A lower bound on the ¹S energy of Tl⁷¹⁺, starting from three moments of the distance between electrons

In Tl⁷¹⁺, N = 10 electrons move around a fixed nucleus of charge Z = 81. In atomic units their nonrelativistic Hamiltonian is H = Σ h_i + Σ 1/r_ij, with h = −½∇² − Z/r and the second sum over the 45 pairs. We bound E, the lowest energy with total spin S = 0, orbital angular momentum L = 0 and even parity, in the continuum and not just in a basis set. H conserves those and the z components of S and L, so we fix them all. States and levels of H always mean those of this sector. Working is shown rounded, but the final bounds have been verified in interval arithmetic from the exact integrals. Bounds on E are rounded outwards, and the windows between them come from the printed numbers. Some other working uses unrounded values, so its last digits may not match, and a number printed as zero may only be small.

Shells and pairs
The levels of h are −Z²/2n², which is −3280.5 for the K shell (1s) and −820.125 for the L shell (2s and 2p). Call everything orthogonal to them external, or X. There h ≥ −Z²/18 = −364. The lowest occupation of the shells is K²L⁸, with a one-electron energy of −2Z² = −13122. Its only ¹S term comes from the configuration 1s² 2s² 2p⁶.

The mean of any function of r₁₂ in a pair state is a combination of the direct and exchange radial integrals F^k and G^k of its k-th Legendre component. For Z = 1 these are:
integral | r₁₂ | 1/r₁₂ | 1/r₁₂²
F⁰(1s,1s) | 35/16 | 5/8 | 2/3
F⁰(1s,2s) | 1007/162 | 17/81 | 0.09007
G⁰(1s,2s) | −896/19683 | 16/729 | 512/10935
F⁰(1s,2p) | 2549/486 | 59/243 | 0.08833
G¹(1s,2p) | −896/2187 | 112/2187 | 256/3645
F⁰(2s,2s) | 2167/256 | 77/512 | 4/105
F⁰(2s,2p) | 2001/256 | 83/512 | 17/420
G¹(2s,2p) | −837/256 | 45/512 | 3/56
F⁰(2p,2p) | 1815/256 | 93/512 | 11/210
F²(2p,2p) | −165/256 | 45/512 | 2/21

They scale as 1/Z, Z and Z². Here are the pair states at Z = 81, with the mean number of pairs that the ¹S term has in each.
pair | number | integrals | ⟨r₁₂⟩ | ⟨1/r₁₂⟩ | ⟨1/r₁₂²⟩
1s² ¹S | 1 | F⁰ | 0.02701 | 50.62 | 4374
1s2s ¹S | 1 | F⁰ + G⁰ | 0.07618 | 18.78 | 898.1
1s2s ³S | 3 | F⁰ − G⁰ | 0.07730 | 15.22 | 283.7
1s2p ¹P° | 3 | F⁰ + (1/3)G¹ | 0.06307 | 21.05 | 733.1
1s2p ³P° | 9 | F⁰ − (1/3)G¹ | 0.06644 | 18.28 | 425.9
2s² ¹S | 1 | F⁰ | 0.1045 | 12.18 | 249.9
2s2p ¹P° | 3 | F⁰ + (1/3)G¹ | 0.08304 | 15.50 | 382.7
2s2p ³P° | 9 | F⁰ − (1/3)G¹ | 0.1100 | 10.76 | 148.4
2p² ¹S | 1 | F⁰ + (2/5)F² | 0.08435 | 17.56 | 593.6
2p² ³P | 9 | F⁰ − (1/5)F² | 0.08912 | 13.29 | 218.7
2p² ¹D | 5 | F⁰ + (1/25)F² | 0.08721 | 15.00 | 368.7
The pairs 2s² ¹S and 2p² ¹S have the same symmetry. The element between them, −G¹(2s,2p)/√3, is 0.02330 for r₁₂ and −4.110 for 1/r₁₂.

The upper bound
Summed over the pairs, the repulsion is 50.62 + 18.78 + 3·15.22 + 3·21.05 + 9·18.28 + 12.18 + 3·15.50 + 9·10.76 + 17.56 + 9·13.29 + 5·15.00 = 710, so the hydrogenic state has the energy −12412. With Z − q in place of Z in its orbitals, it has −2(Z² − q²) + 8.771(Z − q). That is least at q = 2.19, and gives E ≤ −12421. Hydrogenic orbitals with the separate charges 80.6 for 1s, 78.7 for 2s and 77.1 for 2p, made orthogonal in order of n, give E ≤ −12425.

A first lower bound
Bazley's inequality says that 1/r₁₂ ≥ Π(Π r₁₂ Π)⁻¹Π for any projector Π on pair states. For each pair we may choose Π according to where the other electrons are, since that commutes with everything that acts on the pair. Take Π to project on the KK, KL or LL pair states, whichever makes the number of K electrons 2. The resulting Hamiltonian conserves the occupation of the shells. With two K electrons, each pair within the K and L shells keeps a repulsion of 1/⟨r₁₂⟩. The exception is 2s² ¹S with 2p² ¹S, whose 2 × 2 matrix has to be inverted. That gives them 10.20 and 12.63, with −2.817 between them. All other pairs keep nothing.

In K²L⁸ the repulsion kept is 37.03 + 13.13 + 3·12.94 + 3·15.86 + 9·15.05 + 10.20 + 3·12.04 + 9·9.095 + 12.63 + 9·11.22 + 5·11.47 = 571, which gives an energy of −12551. In K²L⁷X, the K and L electrons must have spin 1/2. Of such terms, 1s² 2s² 2p⁵ ²P° keeps the least repulsion, 37.03 + 13.13 + 3·12.94 + (5/2)·15.86 + (15/2)·15.05 + 10.20 + (5/2)·12.04 + (15/2)·9.095 + (2/3)·12.63 + 6·11.22 + (10/3)·11.47 = 464. In the same way, each other occupation that occurs in the sector has a floor under its energy.
occupation | one-electron energy ≥ | lowest term | repulsion kept | floor
K²L⁷X | −12666 | 1s² 2s² 2p⁵ ²P° | 464 | −12202
K²L⁶X² | −12211 | 1s² 2s² 2p⁴ ³P | 368 | −11843
KL⁸X | −10206 | – | 0 | −10206
KL⁷X² | −9750 | – | 0 | −9750
L⁸X² | −7290 | – | 0 | −7290
Of the remaining occupations that symmetry doesn't rule out, K²L⁵X³ has the lowest floor, −11472.
Every floor is higher, so E ≥ −12551.

Spending the spare energy
The other occupations have energy to spare, and we can trade it for more repulsion in the lowest one. Write V = 1/r₁₂, W = Π(Π r₁₂ Π)⁻¹Π and Q = 1 − Π. Bazley's inequality loses Δ = ΠVΠ − W. For any operator Y, expanding (1 − r₁₂Y)†V(1 − r₁₂Y) ≥ 0 gives V ≥ Y + Y† − Y†r₁₂Y. With Y = (1 − τ)W + τVΠ, that is V ≥ ΠVΠ − (1 − τ)²Δ + τ(QVΠ + ΠVQ). The last term takes the pair out of Π, and we remove it by completing a square with any κ > 0:
V ≥ ΠVΠ − (1 − τ)²Δ − τ²σ²/κ − κQ, where σ² = ΠV²Π − (ΠVΠ)².
The best τ is Δκ/(Δκ + σ²), which recovers τΔ. In return, a pair that is outside Π now attracts with strength κ. We use this only where the other electrons' shells are those of K²L⁸ less a pair in Π, with its own κ and τ for KK, KL and LL pairs, and keep Bazley's inequality elsewhere.

For example, 1s2p ³P° has Δ = 18.28 − 1/0.06644 = 3.23 and σ² = 425.9 − 18.28² = 91.6. For small κ a class of pairs recovers about κΔ²/σ². Q can be divided as well. Let a pair with both electrons external pay κ′ in place of κ. If σ′² is the share of σ² that comes from such states, then σ²/κ becomes (σ² − σ′²)/κ + σ′²/κ′. Finding σ′² takes further exact integrals, beyond the three moments. Summed over the pairs:
pairs | Δ | σ² | σ′² | Δ²/σ²
KK | 13.6 | 1811 | 1257 | 0.10
KL | 57.2 | 2396 | 888 | 1.4
LL | 68.5 | 2172 | 1251 | 2.2

Each other occupation pays for every pair whose removal leaves the same shells as removing a pair from K²L⁸. Its spare energy, the height of its floor above −12551, has to cover both that payment and the gain in the bound.
occupation | spare energy | payment
K²L⁷X | 348 | 2κ_KL + 7κ_LL
K²L⁶X² | 708 | κ′_LL
KL⁸X | 2345 | κ_KK + 8κ_KL
KL⁷X² | 2800 | κ′_KL
L⁸X² | 5261 | κ′_KK

The occupation with the least to spare for each payment is K²L⁷X. A unit of its spare energy buys at first 1.4/2 = 0.68 from KL pairs or 2.2/7 = 0.31 from LL pairs, if κ′ = κ. It pays nothing for KK pairs, so only the other occupations limit κ_KK. We optimize the prices in several forms, to two digits, and note which occupation has the least left over.
form | κ_KK | κ_KL | κ_LL | κ′_KK | κ′_KL | κ′_LL | least left over | gain
all equal | 31 | 31 | 31 | 31 | 31 | 31 | K²L⁷X | 61
only KK pairs | 2300 | 0 | 0 | 2300 | 0 | 0 | KL⁸X | 13
only KK and KL pairs | 1100 | 140 | 0 | 1100 | 140 | 0 | K²L⁷X | 56
only KK and LL pairs | 2200 | 0 | 42 | 2200 | 0 | 42 | K²L⁷X | 52
κ′ = κ in each class | 1700 | 62 | 21 | 1700 | 62 | 21 | K²L⁷X | 74
all free | 1800 | 56 | 20 | 5100 | 2700 | 610 | K²L⁷X | 92

The proof
KK pairs: σ²/κ is 554/1800 + 1257/5100 = 0.554, so take τ = 0.96 ≈ 13.6/(13.6 + 0.554). The loss is 0.04²·13.6 + 0.96²·0.554 = 0.533.
KL pairs: σ²/κ is 1508/56 + 888/2700 = 27.3, so take τ = 0.68 ≈ 57.2/(57.2 + 27.3). The loss is 0.32²·57.2 + 0.68²·27.3 = 18.5.
LL pairs: σ²/κ is 920/20 + 1251/610 = 48.1, so take τ = 0.59 ≈ 68.5/(68.5 + 48.1). The loss is 0.41²·68.5 + 0.59²·48.1 = 28.3.
So K²L⁸ keeps a repulsion of 710 − 47 = 663, for an energy of −12459. After paying, the lowest other floors are −12202 − 2·56 − 7·20 = −12454 for K²L⁷X, −10206 − 1800 − 8·56 = −12454 for KL⁸X and −11843 − 610 = −12453 for K²L⁶X².

Result
−12459 ≤ E ≤ −12425. The window of 34 is 4.8% of the hydrogenic state's repulsion, where Bazley's inequality alone left 126.